Delsarte–Yudin bounds for 24 particles on the sphere S² with the attractive–repulsive power law r² − 3r

N = 24 classical particles lie on the unit sphere in ℝ³, and r is the chord between two. The energy E sums r² − 3r over all 276 pairs, and E₀ is its minimum. Particles may coincide.

Bounds, including those on the energy's second difference in N, are rounded outwards (lower ones down, upper ones up). Gaps and the slack on the trial come from the printed bounds.

Write r² − 3r as f(t), with t = x·y = 1 − r²/2. The zonal polynomials of S² are P₁ = t, P₂ = (3t² − 1)/2, P₃ = (5t³ − 3t)/2, P₄ = (35t⁴ − 30t² + 3)/8, P₅ = (63t⁵ − 70t³ + 15t)/8, … By the addition theorem, each structure factor S_k = 1 + (1/12) Σ_pairs P_k(t) is a sum of squares. For h = Σ c_k P_k,
E = 288 c₀ − 12 h(1) + Σ_pairs (f − h) + 12 Σ_(k≥1) c_k S_k,
so E₀ ≥ 288 c₀ − 12 h(1) if h ≤ f and c₁, c₂, … ≥ 0. Numerically f = −2.00 + 0.400 P₁ + 0.571 P₂ + 0.267 P₃ + 0.156 P₄ + 0.103 P₅ + 0.0727 P₆ + 0.0543 P₇ + 0.0421 P₈ + … No coefficient with 1 ≤ k ≤ 20 is below −10⁻⁵.

Linear programs find h, and interval arithmetic proves h ≤ f. The dual optimum (uncertified) gives a particle w partners at each contact point t, and its first negative S_k shows the least degree worth trying next.
degree | t (w) with w ≥ 0.01 | f(t) | lower bound | next S_k ≤ −0.002 (k ≤ 30) | seconds
1 | −0.043 (23) | −2.247 | −620.2 | S₂ = −10 | 0.04
2 | −1 (5.7), 0.273 (17.3) | −2, −2.163 | −586.0 | S₃ = −11 | 0.04
3 | −0.6 (11.4), 0.5 (11.6) | −2.167, −2 | −574.72 | S₄ = −7.0 | 0.04
4 | −1 (2.5), −0.333 (11.6), 0.6 (8.9) | −2, −2.232, −1.883 | −571.76 | S₅ = −6.7 | 0.05
5 | −0.792 (6.1), −0.076 (9.9), 0.668 (6.9) | −2.095, −2.249, −1.781 | −570.507 | S₆ = −4.2 | 0.03
7 | −0.891 (3.3), −0.465 (6.6), 0.146 (7.6), 0.71 (5.5) | −2.052, −2.205, −2.213, −1.705 | −570.0614 | S₁₁ = −2.2 | 0.04
11 | −0.903 (2.9), −0.538 (5.1), −0.243 (2.6), 0.171 (6.9), 0.712 (5.4) | −2.047, −2.186, −2.244, −2.205, −1.701 | −570.0531 | S₁₂ = −0.85 | 0.07
15 | −0.908 (2.8), −0.612 (2.8), −0.416 (4.2), 0.063 (4.8), 0.259 (3.2), 0.714 (5.4) | −2.044, −2.163, −2.217, −2.233, −2.17, −1.697 | −570.0469 | S₂₇ = −1.0 | 0.07
30 | −0.909 (2.7), …, 0.044 (3.5), 0.133 (1.7), 0.267 (2.7), 0.714 (5.4) | −2.044, …, −2.236, −2.216, −2.166, −1.697 | −570.0467 | – | 0.1

The best of 300 descents has, numerically, the point group O and the same distances around every particle, with t from −0.965 to 0.745. Its S_k start 0, 0, 0, 0.0014, 0, 0.018, 0, 2.5. Its verified energy gives −570.0467 ≤ E₀ ≤ −570.0145. Random positions average −552.00, so the correlation energy (the amount that the upper bound saves) is 18.01. Relative to the correlation energy, the gap is 279% at degree 1, 89% at 2, 26% at 3, 9.7% at 4, 2.7% at 5, 0.26% at 7, 0.21% at 11, 0.18% at 15 and 0.18% at 30.

A short certificate is exactly
h = −2.010708 + 0.36962 P₁ + 0.52505 P₂ + 0.20998 P₃ + 0.0938 P₄ + 0.04066 P₅ + 0.01482 P₆ + 0.00392 P₇ + 0.00035 P₁₁,
with h ≤ f proved on 25 subintervals. It has h(1) = −0.752508 against f(1) = 0, so E₀ ≥ −570.0539. Its slack on the trial is 0.0394. From unrounded values, the S_k supply 12.1% of that, including S₄ (3.9%) and S₆ (8.2%). The table shares out the rest, assigning the trial's pairs to the nearest local minimum of f − h.
t | P₁, P₂, P₃, P₄, P₅, P₆, P₇, P₁₁ | f | h | pairs | share of slack
−0.903 | −0.903, 0.723, −0.486, 0.226, 0.021, −0.224, 0.357, 0.144 | −2.046692 | −2.046700 | 36 | 19.6%
−0.533 | −0.533, −0.074, 0.421, −0.337, −0.013, 0.294, −0.28, 0.048 | −2.186999 | −2.187001 | 60 | 2.3%
−0.246 | −0.246, −0.409, 0.332, 0.164, −0.338, 0.016, 0.283, 0.066 | −2.243821 | −2.243822 | 24 | 0.1%
0.169 | 0.169, −0.457, −0.241, 0.271, 0.276, −0.141, −0.281, −0.22 | −2.205557 | −2.205558 | 84 | 6.3%
0.712 | 0.712, 0.26, −0.166, −0.402, −0.382, −0.164, 0.11, −0.083 | −1.700840 | −1.700843 | 72 | 59.6%

The same h gives E₀ ≥ −1.005354N² + 0.376254N for every N.
N | lower | upper
22 | −478.3138 | −478.2587
23 | −523.1785 | −523.1091
24 | −570.0539 | −570.0145
25 | −618.9399 | −618.8739
26 | −669.8367 | −669.7569
With the best bounds for 24, this puts E₀(25) − 2E₀(24) + E₀(23) between −2.09 and −1.88.